Handy–Bessis bounds for a superconducting island with Josephson energy 30 cos 2φ − 4 cos 3φ

A superconducting island has H = 4n² + V in units of its charging energy e²/2C, with V = 30 cos 2φ − 4 cos 3φ. The phase φ has period 2π, and n = −i d/dφ counts Cooper pairs, with no cut-off. V has local minima of −30.6 at φ ≈ ±1.67; a local maximum of 26.0 at φ = 0; a local maximum of 34.0 at φ = π. Bound the lowest level, E₀.

Bounds, including derived ones, are rounded outwards (lower ones down, upper ones up). Widths come from the printed numbers, and keep two significant digits.

The lowest state has no node, so cₜ = ∫ψ cos tφ dφ are the moments of a positive measure. For a test function h, (H − E)h = R with
  R = −4h″ + (30 cos 2φ − 4 cos 3φ − E)h.
At E = E₀, ∫Rψ dφ = 0. Taking h = cos tφ gives
  −2cₜ₊₃ + 15cₜ₊₂ + [4t² − E]cₜ + 15cₜ₋₂ − 2cₜ₋₃ = 0
With c₀ = 1, in terms of E, c₁ and c₂,
  c₃ = −0.25E + 7.5c₂
  c₄ = −1.875E + 9.5c₁ − 0.5Ec₁ + 55.25c₂
  c₅ = (120 − 225E + 1124c₁ − 60Ec₁ + 6758c₂ − 8Ec₂)/16
  c₆ = (1768 − 3519E + 4E² + 17100c₁ − 900Ec₁ + 105690c₂ − 240Ec₂)/32
  c₇ = (26520 − 56625E + 120E² + 275892c₁ − 14828Ec₁ + 16E²c₁ + 1698982c₂ − 5368Ec₂)/64

Their Toeplitz matrix must be positive. Where that fails, some h has R > 0, which the integral above forbids at E₀. At E = −17.6,
  h = 97 + 2 cos φ − 80 cos 2φ + 10 cos 3φ + 20 cos 4φ − cos 5φ
  h″ = −2 cos φ + 320 cos 2φ − 90 cos 3φ − 320 cos 4φ + 25 cos 5φ
  R = 487.2 + 343.2 cos φ + 520 cos 2φ + 163 cos 3φ + 428 cos 4φ + 192.4 cos 5φ + 280 cos 6φ − 55 cos 7φ + 2 cos 8φ
R is positive, with minimum 5.8 at φ ≈ ±0.752. As h > 0 too, the local energy E + R/h exceeds E, and E₀ > −17.6 (Barta).
At E = −16,
  h = 218 − 22 cos φ − 223 cos 2φ + 24.7 cos 3φ + 42 cos 4φ − 7 cos 5φ − 4 cos 6φ + cos 7φ
  h″ = 22 cos φ + 892 cos 2φ − 222.3 cos 3φ − 672 cos 4φ + 175 cos 5φ + 144 cos 6φ − 49 cos 7φ
  R = 93.6 − 37.5 cos φ + 92 cos 2φ − 14.6 cos 3φ − 3 cos 4φ + 19.5 cos 5φ − 59.4 cos 6φ + 23 cos 7φ − 46 cos 8φ + 23 cos 9φ − 2 cos 10φ
R is positive, with minimum 4.7 at φ ≈ ±0.992. Also h > 0, so E₀ > −16.
At E = −13,
  h = −150 + 40 cos φ + 190 cos 2φ − 30 cos 3φ − 40 cos 4φ + cos 5φ
  h″ = −40 cos φ − 760 cos 2φ + 270 cos 3φ + 640 cos 4φ − 25 cos 5φ
  R = 960 + 530 cos φ + 328 cos 2φ − 255 cos 3φ − 310 cos 4φ − 717 cos 5φ − 540 cos 6φ + 95 cos 7φ − 2 cos 8φ
R is positive, with minimum 9.4 at φ ≈ ±1.25. Here h changes sign at φ ≈ ±0.513. Kept only where h < 0, so that hR < 0, the test function is a trial state of energy below E, so E₀ < −13.
At E = −15.73,
  h = −213 + 20 cos φ + 226 cos 2φ − 25 cos 3φ − 42 cos 4φ + 7 cos 5φ + 4 cos 6φ − cos 7φ
  h″ = −20 cos φ − 904 cos 2φ + 225 cos 3φ + 672 cos 4φ − 175 cos 5φ − 144 cos 6φ + 49 cos 7φ
  R = 89.51 − 48.4 cos φ + 96.98 cos 2φ − 44.25 cos 3φ + 63.34 cos 4φ − 31.89 cos 5φ + 58.92 cos 6φ − 22.73 cos 7φ + 46 cos 8φ − 23 cos 9φ + 2 cos 10φ
R is positive, with minimum 7.6 at φ ≈ ±1.96. Here h < 0, so the local energy E + R/h is below E, and E₀ < −15.73.
The table has the best bounds found as more moments are used, each with an exactly checked h. Diagonalization guides the search for E. The interval's width is relative to the first excitation energy, E₁ − E₀ ≈ 0.103.

moments up to | largest parity block | E₀ | width | seconds
harmonic 4 | 3 | [−30.340, 27.610] | 560 | 0.03
harmonic 6 | 4 | [−23.053, 0.120] | 220 | 0.03
harmonic 8 | 5 | [−17.096, −14.137] | 29 | 0.04
harmonic 10 | 6 | [−15.960, −15.771] | 1.8 | 0.05
harmonic 12 | 7 | [−15.8662, −15.8607] | 0.053 | 0.06
harmonic 14 | 8 | [−15.86366, −15.86320] | 0.0045 | 0.05
harmonic 16 | 9 | [−15.863449, −15.863416] | 3.2×10⁻⁴ | 0.07
harmonic 20 | 11 | [−15.863432256, −15.863432236] | 1.9×10⁻⁷ | 0.1

E₀ is concave in the coefficient of cos 2φ in V, with slope ⟨cos 2φ⟩. The same method gives E₀ ≥ −15.13461291 at 29 and E₀ ≥ −16.59733557 at 31. The chords to E₀ ≤ −15.863432236 at 30 put ⟨cos 2φ⟩ in [−0.7340, −0.7288], and diagonalization gives −0.7314.

Let E* be the lowest level for V = 30 cos 2φ − 2 cos 3φ. With test functions h,
  R = −4h″ + (30 cos 2φ − 2 cos 3φ − E)h
  −cₜ₊₃ + 15cₜ₊₂ + [4t² − E]cₜ + 15cₜ₋₂ − cₜ₋₃ = 0
  c₃ = −0.5E + 15c₂
  c₄ = −7.5E + 19c₁ − Ec₁ + 224c₂
  c₅ = 15 − 112.5E + 284c₁ − 15Ec₁ + 3376c₂ − Ec₂
At E = −15.9,
  h = 1496 − 50 cos φ − 1530 cos 2φ + 80 cos 3φ + 290 cos 4φ − 27 cos 5φ − 30 cos 6φ + cos 7φ
  h″ = 50 cos φ + 6120 cos 2φ − 720 cos 3φ − 4640 cos 4φ + 675 cos 5φ + 1080 cos 6φ − 49 cos 7φ
  R = 756.4 + 695 cos φ + 500 cos 2φ + 35 cos 3φ − 180 cos 4φ − 384.3 cos 5φ − 527 cos 6φ − 483.1 cos 7φ − 423 cos 8φ + 45 cos 9φ − cos 10φ
R is positive, with minimum 11 at φ ≈ ±1.70. Also h > 0, so E* > −15.9.
At E = −15.5,
  h = −1402 + 105 cos φ + 1510 cos 2φ − 74 cos 3φ − 280 cos 4φ + 30 cos 5φ + 30 cos 6φ − cos 7φ
  h″ = −105 cos φ − 6040 cos 2φ + 666 cos 3φ + 4480 cos 4φ − 750 cos 5φ − 1080 cos 6φ + 49 cos 7φ
  R = 993 + 1282.5 cos φ + 1170 cos 2φ + 988 cos 3φ + 736 cos 4φ + 830 cos 5φ + 659 cos 6φ + 518.5 cos 7φ + 420 cos 8φ − 45 cos 9φ + cos 10φ
R is positive, with minimum 15 at φ ≈ ±1.36. Here h < 0, so the local energy E + R/h is below E, and E* < −15.5.
Moments up to harmonic 20 put E* in [−15.698386050, −15.698386044], and E* − E₀ in [0.165046186, 0.165046212].